Lowest energy at 5 flux quanta per cell in a hexagonal lattice with plane group p6

A spinless charge in the infinite plane has H = (−i∇ − A)² + V, with

V = −0.3 C₁ + 0.1 C₂
C₁ = cos(2x − y) + cos(x − 2y) + cos(x + y)
C₂ = cos(3x − y) + cos(2x − 3y) + cos(x + 2y)

The coordinates are the phases bᵢ·r of the cell's reciprocal basis, so ∇² = ∂x² + ∂x∂y + ∂y², with energies in units of ħ²b₁²/2m. Reciprocal vectors G = (h, j) have integer entries, and |G|² = h² + hj + j². Lengths are in units of 1/b₁. The field B = curl A is uniform, and B times the cell's area is 2π × 5. Bound the bottom E₀ of the spectrum.

Bounds are rounded outwards (lower ones down, upper ones up) unless marked ≈, and the factors exp(−X/2) and √(1 − exp(−X)) below are rounded up. Percentages come from the printed numbers.

The cell's area is 4π²/√0.75, so B ≈ 0.68916112, and without V the Landau levels are (2n + 1)B. Term by term V ≥ −(0.3×3 + 0.1×3) = −1.2, and subdividing the cell proves V ≥ v = −1.06. Hence E₀ ≥ B + v ≥ −0.371. By the diamagnetic inequality, E₀ is also at least its value with no field, which plane waves put above −0.052. To mix the two, let K = (−i∇ − A)² ≥ B and write H = 0.7K + (0.3K + V). The bracket is at least the bottom of −0.3∇² + V, which plane waves put above −0.202. So E₀ ≥ 0.7B − 0.202 ≥ 0.280, better than either.

Let P project on the lowest Landau level. It turns a wave exp(iG·r) into exp(−X/2) times a unitary, with X = |G|²/2B. These are the waves of V and V²:

wave | G² | sum of coefficients' sizes ≤ | X | exp(−X/2) ≤
C₁ | 3 | 3 | 2.18 | 0.337
C₂ | 7 | 3 | 5.08 | 0.079
C₃ = cos x + cos y + cos(x − y) | 1 | 3 | 0.726 | 0.696
C₄ = cos 2x + cos 2y + cos(2x − 2y) | 4 | 3 | 2.90 | 0.235
C₅ = cos(3x − 2y) + cos(2x + y) + cos(x − 3y) | 7 | 3 | 5.08 | 0.079
C₆ = cos 3x + cos 3y + cos(3x − 3y) | 9 | 3 | 6.53 | 0.039
C₇ = cos(4x − 2y) + cos(2x − 4y) + cos(2x + 2y) | 12 | 3 | 8.71 | 0.013
C₈ = cos(4x − 3y) + cos(3x + y) + cos(x − 4y) | 13 | 3 | 9.43 | 0.009
C₉ = cos 4x + cos 4y + cos(4x − 4y) | 16 | 3 | 11.6 | 0.004
C₁₀ = cos(5x − 2y) + cos(3x − 5y) + cos(2x + 3y) | 19 | 3 | 13.8 | 0.002
C₁₁ = cos(5x − 4y) + cos(4x + y) + cos(x − 5y) | 21 | 3 | 15.2 | 0.001
C₁₂ = cos(6x − 2y) + cos(4x − 6y) + cos(2x + 4y) | 28 | 3 | 20.3 | 0.001

So ‖PVP‖ ≤ 0.9×0.337 + 0.3×0.079 = 0.327. Each wave leaks out of the level with amplitude √(1 − exp(−X)), so the squared coupling to higher levels is at most (0.9×0.942 + 0.3×0.997)² ≤ 1.316. It's also at most ‖PV²P‖, and
V² = 0.15 + 0.09 C₁ + 0.01 C₂ − 0.03 C₃ − 0.03 C₄ − 0.03 C₅ + 0.09 C₆ + 0.045 C₇ − 0.03 C₈ − 0.03 C₉ − 0.03 C₁₀ + 0.01 C₁₁ + 0.005 C₁₂
makes that at most 0.15 + 0.27×0.337 + 0.03×0.079 + 0.09×0.696 + 0.09×0.235 + 0.09×0.079 + 0.27×0.039 + 0.135×0.013 + 0.09×0.009 + 0.09×0.004 + 0.09×0.002 + 0.03×0.001 + 0.015×0.001 ≤ 0.348. The two blocks of H are at least B − 0.327 ≥ 0.3621 and 3B + v ≥ 1.0074. The 2×2 matrix with that diagonal and squared coupling 0.348 gives E₀ ≥ 0.012, which is no improvement. From above, the level's Gaussian state damps each wave by exp(−X). Centred at (2/3, 4/3)π, where C₁ ≈ 3.00 and C₂ ≈ −1.50, it gives E₀ ≤ 0.587.

The unitaries for (1, 0) and (0, 1) commute up to exp(±2πi × 1/5), so they reduce to 5×5 clock and shift matrices, times phases exp(iθ₁) and exp(iθ₂). Now let P keep N levels. At each θ, Ritz's method gives an upper bound. Any E < (2N + 1)B + v is a lower one if no eigenvalue falls below it on subtracting [PV²P − (PVP)²]/[(2N + 1)B + v − E] (Schur). The best state's energy is stationary in θ, so a grid of half-spacing δ misses it by at most ½Σ|V(G)|(|h| + |j|)²δ² ≈ 5.80δ², an allowance that the lower bounds include.

N | (2N + 1)B + v | E₀ ≥ | E₀ ≤ | width/(B − E₀) | allowance for θ | time
1 | 1.01 | 0.268 | 0.538 | 124% | 0.0071 | 0.2 s
2 | 2.39 | 0.433 | 0.526 | 43% | 0.00079 | 0.9 s
4 | 5.14 | 0.4683 | 0.4758 | 3.4% | 8.7×10⁻⁵ | 2.0 s
8 | 10.66 | 0.47138 | 0.47159 | 0.096% | 9.7×10⁻⁶ | 7.4 s
20 | 27.20 | 0.4714330 | 0.4714429 | 0.0045% | 9.7×10⁻⁶ | 32 s

So 0.4714330 ≤ E₀ ≤ 0.4714429, and the lattice lowers the energy by between 0.2177182 and 0.2177282. The lowest level's upper bound alone finds 69% of the proved 0.2177182. At other fields:

flux quanta | B | E₀ | B − E₀
0 | 0 | [−0.052, −0.051] | [0.051, 0.052]
3 | 0.4135 | [0.270, 0.271] | [0.142, 0.144]
5 | 0.68916112 | [0.4714330, 0.4714429] | [0.2177182, 0.2177282]
10 | 1.3783 | [0.998, 0.999] | [0.379, 0.381]